Delsarte–Yudin bounds for 108 pure states on ℂP⁵ with the softened repulsion 1/(r² + 0.8)^(3/2)

N = 108 pure states of a system with 6 levels act as classical particles. Unit vectors x and y have the distance r = √(1 − |⟨x,y⟩|²). The energy E sums 1/(r² + 0.8)^(3/2) over all 5778 pairs, and E₀ is its minimum.

Bounds are rounded outwards (lower ones down, upper ones up). Gaps come from the printed bounds, and shares of the gap are rounded so that they add up.

With t = |⟨x,y⟩|², a pair has f(t) = 1/(1.8 − t)^(3/2). The zonal polynomials of ℂP⁵ are P₁ = (6t − 1)/5, P₂ = (28t² − 14t + 1)/15, P₃ = (120t³ − 108t² + 24t − 1)/35, P₄ = (495t⁴ − 660t³ + 270t² − 36t + 1)/70, … By the addition theorem, each structure factor S_k = 1 + (1/54) Σ_pairs P_k(t) is a sum of squares. For h = Σ c_k P_k,
E = 5832 c₀ − 54 h(1) + Σ_pairs (f − h) + 54 Σ_(k≥1) c_k S_k,
so E₀ ≥ 5832 c₀ − 54 h(1) if h ≤ f and c₁, c₂, … ≥ 0.

Where should h touch f? The uniform moments are ⟨t^j⟩ = 1/6, 1/21, 1/56, … If S₁ to S_m vanished, a particle's 107 partners would have Σ t^j = 108⟨t^j⟩ − 1 = 17, 29/7, 13/14, … up to j = m. Rule m, the Gauss or Radau quadrature for these sums, puts w partners at each root t of a polynomial. As f's derivatives are nonnegative, its Hermite interpolant there is an h ≤ f. Each has c_k ≥ 0, and proves E₀ ≥ 54 Σ w f. The last column is the rule's own 1 + Σ w P_(m+1)(t), which no real configuration can make negative. All entries are calculated from the unrounded t and w.
m | polynomial | t (w) | f(t) | lower bound | S_(m+1)
1 | 107t − 17 | 0.159 (107) | 0.4757 | 2748.3 | −2.7
2 | t(119t − 29) | 0 (37.24), 0.244 (69.76) | 0.4141, 0.5151 | 2772.960 | 0.28
At m = 3, 112t² − 21t − 1 has a root outside (0, 1). Rule 2 has S₄ = 2.0, S₅ = 0.41, S₆ = 1.2, S₇ = 0.97, S₈ = 1.0, and nothing negative up to k = 14, so by duality those degrees add nothing.

For an explicit h of degree 2, round the nodes to 0, 0.25, 0.25 (doubled where h is tangent). Calculated unrounded and shown to 7 decimals, f's divided differences are
order 0: 0.4140867, 0.518206, 0.518206
order 1: 0.4164774, 0.5014897
order 2: 0.3400491
h = 0.4140867 + 0.4164774t + 0.3400491t(t − 0.25)
= 0.4140867 + 0.3314652t + 0.3400491t²
= 0.4855237 + 0.4179081 P₁ + 0.1821692 P₂.
Here f − h = t(t − 0.25)² f⁽³⁾(ξ)/6 ≥ 0, h(1) = 1.085601 and E₀ ≥ 2772.95.

The best of 317 numerical descents has, numerically, 4 kinds of site (64 + 16 + 16 + 12), with t from 0 to 0.340. Its verified energy gives 2772.960 ≤ E₀ ≤ 2773.407. Random positions average 2813.36, so the correlation energy (the amount that the upper bound saves) is 39.95. Relative to the correlation energy, the gap is 63% at degree 1 and 1.1% at 2.

Of the remaining gap of 0.447, Σ (f − h) supplies 75.9% (all shares are uncertified, and from unrounded values). Here the trial's pairs are assigned to the relaxed optimum's nearest shell in t:
r | partners, relaxed | partners, trial | share of gap
0.870 | 69.8 | 69.04 | 48.2%
1.000 | 37.2 | 37.96 | 27.7%
The S_k supply 24.1%. Forbidding P_k at degree 2 adds the last column to the relative gap. A 0 means zero within the solvers' tolerance.
k | c_k | relaxed S_k | trial S_k | share of gap | loss
1 | 0.417 | 0 | 0.00012 | 0.6% | 952%
2 | 0.180 | 0 | 0.011 | 23.5% | 62%

No slack term can exceed the gap, so a ground state has S₁ ≤ 0.447/(54c₁) ≤ 0.020.